Which cubic operators a lower bound can do without: MgSi at 5.60 Å (triplet), in 6-31G

MgSi, with its nuclei 5.60 Å apart along z. We keep 6 electrons in 16 localized ROHF/6-31G orbitals of the triplet, and freeze 20 core electrons. Filled in Hartree–Fock: 1 = s(Mg), 2 = s(Si). Half filled: 3 = px(Si), 4 = py(Si). Empty: 5 = px(Mg), 6 = pz(Mg), 7 = py(Mg), 8 = pz(Si). Outer (empty, and beyond the valence shells): 9–12 = s, px, py, pz on Mg; 13–16 = s, px, py, pz on Si.

H is the Hamiltonian in these orbitals, defined by its integrals rounded to doubles, and E₀ is its lowest triplet energy, in this finite basis and not the continuum. Energies are in millihartree, measured from the Hartree–Fock energy, rounded to −488.42375 hartree. Hartree–Fock means the solution that our iterations reach, which need not be the lowest. Bounds are proved, rounding errors included, and other numbers are only computed. The bounds are rounded outwards, and the windows between them come from the printed numbers. A solve can stop short of its optimum, usually by under 0.1 millihartree, so two solves of the same program can differ slightly.

A lower bound L comes from a semidefinite program that writes H − L as a sum of squares, plus terms that vanish at this electron number and spin. The P, Q and G conditions supply the squares O†O in which O is a sum of terms a_p a_q (P), of terms a†_p a†_q (Q), or of terms a†_p a_q and a constant (G). The T2′ condition supplies (C + u)†(C + u) + (C + v)(C + v)†, whose three-body parts cancel. Here C is a sum of cubic terms a†_p a_q a_r, and u and v are sums of single annihilators. We take the state with S_z = S, and use the terms of T2′ that change S_z by ½. The dual program minimizes the energy over one- and two-electron density matrices that give the vanishing terms a zero mean and no allowed square a negative one. No real state need have these relaxed density matrices. A square's mean is a quadratic form in its coefficients, so each condition says that this form's matrix has no negative eigenvalue. To write it, we normal-order the terms with respect to Hartree–Fock, and count distinct products of spin-orbital operators as orthonormal.

An upper bound comes from a trial state, for which we try two or more choices of orbitals and starting point, suggested by a rough solve with T2′, and keep the most promising. Apart from the bound, we compute the state's second-order perturbation correction, from a random sample of its terms if there are too many to sum.

A selected-CI trial state of about 20,000 determinants in natural orbitals gives E₀ ≤ −56.24, and second-order perturbation theory would lower its energy by less than 0.01. P, Q and G give E₀ ≥ −61.40, so the window between the bounds is 5.16 wide.

The whole T2′ matrix has rows for 16³ = 4096 index triples pqr. It gives E₀ ≥ −56.34, a window of 0.10. We now shrink it. Each round tries removing each of several sets of triples, solves again, and keeps the removal that loses least per triple. We stop after 11 rounds, or sooner if we have lost 40% of the whole matrix's gain or have fewer than four candidates.

The sets are built from these groups of orbitals. A group's change in occupation is the sum of |occupation − Hartree–Fock occupation| over its orbitals.
group | orbitals | change in occupation in the trial state
s(Mg) | 1 | 0.150
s(Si) | 2 | 0.050
half-filled(Si) | 3, 4 | 0.005
empty(Mg) | 5–7 | 0.140
pz(Si) | 8 | 0.035
outer(heavy atoms) | 9–16 | 0.030

Two measures of a set come from the present certificate, before any new solve. Its weight is its share of the squared coefficients of all the cubic terms. Its deletion cost is the mean that the squares would have at the relaxed density matrices, where they now vanish, if we just deleted those terms.

We consider the sets of triples with at least k indices in a union of up to k groups, for k = 1, 2 or 3. A round's candidates are those that hold between 5% and 60% of the remaining triples, counting as one any that would remove the same triples. We measure them all, or a random 50 if there are more. If there are more than eight, we try the five with the lowest ratio of deletion cost to (triples removed)^1.5, and three others at random.

Round 1, with 4096 triples. We try 8 of the 36 candidates.
set | triples | weight | deletion cost
(a) at least one index in half-filled(Si) | 1352 | 26% | 16.4
(b) all three indices in outer(heavy atoms) | 512 | 5.6% | 0.36
(c) at least two indices in outer(heavy atoms) | 2048 | 44% | 5.0
(d) at least two indices in s(Si) ∪ half-filled(Si) | 378 | 18% | 23.4
(e) at least two indices in s(Si) ∪ empty(Mg) | 640 | 25% | 29.1
(f) all three indices in empty(Mg) ∪ outer(heavy atoms) | 1331 | 18% | 6.2
(g) all three indices in half-filled(Si) ∪ empty(Mg) ∪ outer(heavy atoms) | 2197 | 32% | 12.9
(h) all three indices in empty(Mg) ∪ pz(Si) ∪ outer(heavy atoms) | 1728 | 28% | 10.1
Losses (here and below, from the unrounded bounds), smallest first: (b) 0.03, (f) 0.06, (h) 0.37, (c) 1.0, (e) 1.0, (g) 1.5, (d) 2.9, (a) 3.3.
We remove (f), which leaves E₀ ≥ −56.39, a window of 0.15.

Round 2, with 2765 triples. We try 8 of the 37 candidates.
set | triples | weight | deletion cost
(a) at least one index in half-filled(Si) | 1352 | 30% | 17.1
(b) at least two indices in outer(heavy atoms) | 960 | 46% | 4.6
(c) at least two indices in s(Si) ∪ outer(heavy atoms) | 1342 | 57% | 16.7
(d) all three indices in s(Mg) ∪ half-filled(Si) ∪ outer(heavy atoms) | 819 | 29% | 9.8
(e) all three indices in s(Si) ∪ half-filled(Si) ∪ outer(heavy atoms) | 819 | 36% | 16.5
(f) all three indices in half-filled(Si) ∪ empty(Mg) ∪ outer(heavy atoms) | 866 | 15% | 5.7
(g) all three indices in half-filled(Si) ∪ pz(Si) ∪ outer(heavy atoms) | 819 | 26% | 6.5
(h) all three indices in empty(Mg) ∪ pz(Si) ∪ outer(heavy atoms) | 397 | 12% | 3.1
Losses, smallest first: (h) 0.32, (b) 1.1, (f) 1.5, (d) 1.7, (g) 2.2, (e) 3.1, (a) 3.4, (c) 3.9.
We remove (h), which leaves E₀ ≥ −56.71, a window of 0.47.

Round 3, with 2368 triples. We try 8 of the 35 candidates.
set | triples | weight | deletion cost
(a) at least one index in half-filled(Si) | 1352 | 25% | 22.5
(b) at least one index in empty(Mg) | 900 | 26% | 15.8
(c) at least two indices in outer(heavy atoms) | 768 | 44% | 3.5
(d) at least two indices in s(Mg) ∪ outer(heavy atoms) | 1150 | 54% | 12.8
(e) at least two indices in half-filled(Si) ∪ empty(Mg) | 680 | 26% | 29.0
(f) all three indices in half-filled(Si) ∪ outer(heavy atoms) | 488 | 9.2% | 3.4
(g) all three indices in half-filled(Si) ∪ empty(Mg) ∪ outer(heavy atoms) | 866 | 11% | 3.9
(h) all three indices in half-filled(Si) ∪ pz(Si) ∪ outer(heavy atoms) | 602 | 11% | 3.2
Losses, smallest first: (b) 0.79, (c) 0.98, (f) 1.4, (g) 1.5, (d) 1.6, (e) 1.7, (h) 1.9, (a) 3.5.
We remove (b), which leaves E₀ ≥ −57.50, a window of 1.26.

Round 4, with 1468 triples. We try 8 of the 21 candidates.
set | triples | weight | deletion cost
(a) at least one index in s(Mg) | 469 | 21% | 0.53
(b) at least one index in pz(Si) | 252 | 11% | 19.1
(c) at least two indices in outer(heavy atoms) | 768 | 57% | 2.9
(d) all three indices in s(Mg) ∪ outer(heavy atoms) | 217 | 14% | 0.56
(e) at least two indices in s(Si) ∪ pz(Si) | 115 | 26% | 19.5
(f) all three indices in s(Si) ∪ outer(heavy atoms) | 217 | 37% | 3.0
(g) all three indices in s(Mg) ∪ s(Si) ∪ outer(heavy atoms) | 488 | 55% | 3.8
(h) all three indices in s(Mg) ∪ half-filled(Si) ∪ outer(heavy atoms) | 819 | 32% | 6.1
Losses, smallest first: (d) 0.13, (a) 0.63, (f) 1.0, (c) 1.1, (g) 1.4, (h) 1.6, (b) 2.6, (e) 2.9.
We remove (d), which leaves E₀ ≥ −57.63, a window of 1.39.

Round 5, with 1251 triples. We try 8 of the 19 candidates.
set | triples | weight | deletion cost
(a) at least one index in s(Mg) | 252 | 1.7% | 0.27
(b) at least two indices in half-filled(Si) | 140 | 11% | 13.4
(c) at least two indices in outer(heavy atoms) | 576 | 56% | 2.8
(d) all three indices in s(Si) ∪ outer(heavy atoms) | 217 | 46% | 3.3
(e) all three indices in half-filled(Si) ∪ outer(heavy atoms) | 488 | 20% | 4.5
(f) all three indices in s(Mg) ∪ s(Si) ∪ half-filled(Si) | 63 | 27% | 14.4
(g) all three indices in s(Mg) ∪ half-filled(Si) ∪ outer(heavy atoms) | 602 | 20% | 4.6
(h) all three indices in half-filled(Si) ∪ pz(Si) ∪ outer(heavy atoms) | 602 | 23% | 5.6
Losses, smallest first: (a) 0.50, (c) 1.1, (d) 1.1, (e) 1.3, (g) 1.4, (b) 1.5, (h) 1.8, (f) 1.9.
We remove (c), which leaves E₀ ≥ −58.71, a window of 2.47.

Of the 5.06 that the whole matrix gains over P, Q and G, 68% of the triples keep 99%, 58% of the triples keep 93% and 16% of the triples keep 53%.